Handy–Bessis bounds for the potential 0.5/r⁶ + 2/r + r⁴ (two dimensions, ℓ = 0)

A particle in two dimensions has H = ½p² + V(r), with V = 0.5/r⁶ + 2/r + r⁴ and ħ = m = 1. Its angular momentum is ℓ = 0. Bound the lowest level of this sector, E₀.

Bounds, including derived ones, are rounded outwards (lower ones down, upper ones up). Widths come from the printed numbers.

The reduced radial function u obeys −0.5u″ + Uu = Eu, with U = 0.5r⁻⁶ − 0.125r⁻² + 2r⁻¹ + r⁴, and vanishes at the origin faster than any power. The lowest state has no node, so μₜ = ∫rᵗu dr are the moments of a positive measure. For a test function h, (H − E)h = R with
  R = −0.5h″ + (r⁴ + 2r⁻¹ − 0.125r⁻² + 0.5r⁻⁶ − E)h.
At E = E₀, ∫Ru dr = 0. Taking h = rᵗ for any integer t gives
  μₜ₊₄ − Eμₜ + 2μₜ₋₁ − 0.125(2t − 1)²μₜ₋₂ + 0.5μₜ₋₆ = 0
With μ₀ = 1, in terms of E, μ₁, μ₋₁, μ₂, μ₋₂, μ₃, μ₋₃, μ₄, μ₋₄ and μ₅,
  μ₋₆ = 2E − 4μ₋₁ + 0.25μ₋₂ − 2μ₄
  μ₋₇ = 2Eμ₋₁ − 4μ₋₂ − 2μ₃ + 2.25μ₋₃
  μ₋₅ = −4 + 2Eμ₁ + 0.25μ₋₁ − 2μ₅
  μ₋₈ = −2μ₂ + 2Eμ₋₂ − 4μ₋₃ + 6.25μ₋₄

Their Hankel matrix must be positive, also when weighted by r. Where that fails, some h has R > 0, which the integral above forbids at E₀. At E = 4.8,
  h = r² − 5.4r + 9.36 − 5.3r⁻¹ + r⁻²
  h″ = 2 − 10.6r⁻³ + 6r⁻⁴
  R = r⁶ − 5.4r⁵ + 9.36r⁴ − 5.3r³ − 3.8r² + 27.92r − 56.853 + 44.835r⁻¹ − 16.57r⁻² + 7.9625r⁻³ − 2.625r⁻⁴ − 2.7r⁻⁵ + 4.68r⁻⁶ − 2.65r⁻⁷ + 0.5r⁻⁸
R is positive for r > 0, with minimum 0.028 at r ≈ 1.17. As h > 0 too, the local energy E + R/h exceeds E, and E₀ > 4.8 (Barta).
At E = 6,
  h = r³ − 5.4r² + 10.5r − 9.16 + 4.19r⁻¹ − r⁻² + 0.1r⁻³
  h″ = 6r − 10.8 + 8.38r⁻³ − 6r⁻⁴ + 1.2r⁻⁵
  R = r⁷ − 5.4r⁶ + 10.5r⁵ − 9.16r⁴ − 1.81r³ + 33.4r² − 76.825r + 82.035 − 44.7725r⁻¹ + 15.525r⁻² − 6.81375r⁻³ + 0.625r⁻⁴ + 4.6375r⁻⁵ − 4.58r⁻⁶ + 2.095r⁻⁷ − 0.5r⁻⁸ + 0.05r⁻⁹
R is positive for r > 0, with minimum 0.0024 at r ≈ 1.05. Also h > 0, so E₀ > 6.
At E = 7.2,
  h = r⁴ − 8.3r³ + 27.3r² − 45.52r + 41.92 − 22.712r⁻¹ + 7.3r⁻² − 1.3r⁻³ + 0.1r⁻⁴
  h″ = 12r² − 49.8r + 54.6 − 45.424r⁻³ + 43.8r⁻⁴ − 15.6r⁻⁵ + 2r⁻⁶
  R = r⁸ − 8.3r⁷ + 27.3r⁶ − 45.52r⁵ + 34.72r⁴ + 39.048r³ − 211.985r² + 406.9815r − 423.4765 + 253.0564r⁻¹ − 102.724r⁻² + 45.361r⁻³ − 12.4825r⁻⁴ − 14.5975r⁻⁵ + 19.9475r⁻⁶ − 11.356r⁻⁷ + 3.65r⁻⁸ − 0.65r⁻⁹ + 0.05r⁻¹⁰
R is positive for r > 0, with minimum 0.0016 at r ≈ 1.60. Here h changes sign at r ≈ 0.449 and 2.05. Kept only where h < 0, so that hR < 0, the test function is a trial state of energy below E, so E₀ < 7.2.
The table has the best bounds found as more moments are used, each with an exactly checked h. Diagonalization guides the search for E. The interval's width is relative to the first excitation energy in this sector, E₁ − E₀ ≈ 7.07.

moments | matrix size | E₀ | width | seconds
r⁻⁶ to r⁴ | 6 | ≥ 3.3 | — | 0.03
r⁻⁷ to r⁵ | 7 | ≥ 3.3 | — | 0.04
r⁻⁸ to r⁶ | 8 | ≥ 4.9 | — | 0.04
r⁻⁹ to r⁷ | 9 | [6.2, 11.8] | 0.79 | 0.07
r⁻¹¹ to r⁹ | 11 | [6.64, 7.04] | 0.057 | 0.09
r⁻¹³ to r¹¹ | 13 | [6.770, 6.816] | 0.0065 | 0.1
r⁻¹⁵ to r¹³ | 15 | [6.8044, 6.8104] | 8.5×10⁻⁴ | 0.2
r⁻¹⁷ to r¹⁵ | 17 | [6.80531, 6.80600] | 9.8×10⁻⁵ | 0.3
r⁻²¹ to r¹⁹ | 21 | [6.8057147, 6.805724] | 1.3×10⁻⁶ | 0.6

With moments from r⁻¹¹ to r⁹: without the matrix weighted by r, only E₀ ≥ 2.3 is found.

E₀ is concave in the coefficient of r⁻⁶ in V, with slope ⟨r⁻⁶⟩. The same method gives E₀ ≥ 6.7471536 at 0.46 and E₀ ≥ 6.861437 at 0.54. The chords to E₀ ≤ 6.805724 at 0.5 put ⟨r⁻⁶⟩ in [1.392, 1.465], and diagonalization gives 1.427.

Let E* be the lowest level for ℓ = 1. With test functions h,
  R = −0.5h″ + (r⁴ + 2r⁻¹ + 0.375r⁻² + 0.5r⁻⁶ − E)h
  μₜ₊₄ − Eμₜ + 2μₜ₋₁ − 0.125(2t + 1)(2t − 3)μₜ₋₂ + 0.5μₜ₋₆ = 0
  μ₋₆ = 2E − 4μ₋₁ − 0.75μ₋₂ − 2μ₄
  μ₋₇ = 2Eμ₋₁ − 4μ₋₂ − 2μ₃ + 1.25μ₋₃
  μ₋₅ = −4 + 2Eμ₁ − 0.75μ₋₁ − 2μ₅
At E = 5,
  h = r² − 7r + 16 − 10r⁻¹ + 2r⁻²
  h″ = 2 − 20r⁻³ + 12r⁻⁴
  R = r⁶ − 7r⁵ + 16r⁴ − 10r³ − 3r² + 37r − 94.625 + 79.375r⁻¹ − 24r⁻² + 10.25r⁻³ − 4.75r⁻⁴ − 3.5r⁻⁵ + 8r⁻⁶ − 5r⁻⁷ + r⁻⁸
R is positive for r > 0, with minimum 0.027 at r ≈ 1.14. Also h > 0, so E* > 5.
At E = 15,
  h = r³ − 13r² + 60r − 113.5 + 89.6r⁻¹ − 31r⁻² + 4r⁻³
  h″ = 6r − 26 + 179.2r⁻³ − 186r⁻⁴ + 48r⁻⁵
  R = r⁷ − 13r⁶ + 60r⁵ − 113.5r⁴ + 74.6r³ + 166r² − 924.625r + 1830.625 − 1548.5r⁻¹ + 601.6375r⁻² − 177.5r⁻³ + 82.875r⁻⁴ + 7.5r⁻⁵ − 56.75r⁻⁶ + 44.8r⁻⁷ − 15.5r⁻⁸ + 2r⁻⁹
R is positive for r > 0, with minimum 0.53 at r ≈ 1.94. Here h changes sign at r ≈ 0.575 and 1.99, so E* < 15.
Moments from r⁻²¹ to r¹⁹ put E* in [7.2338264, 7.233837], and E* − E₀ in [0.4281024, 0.4281223].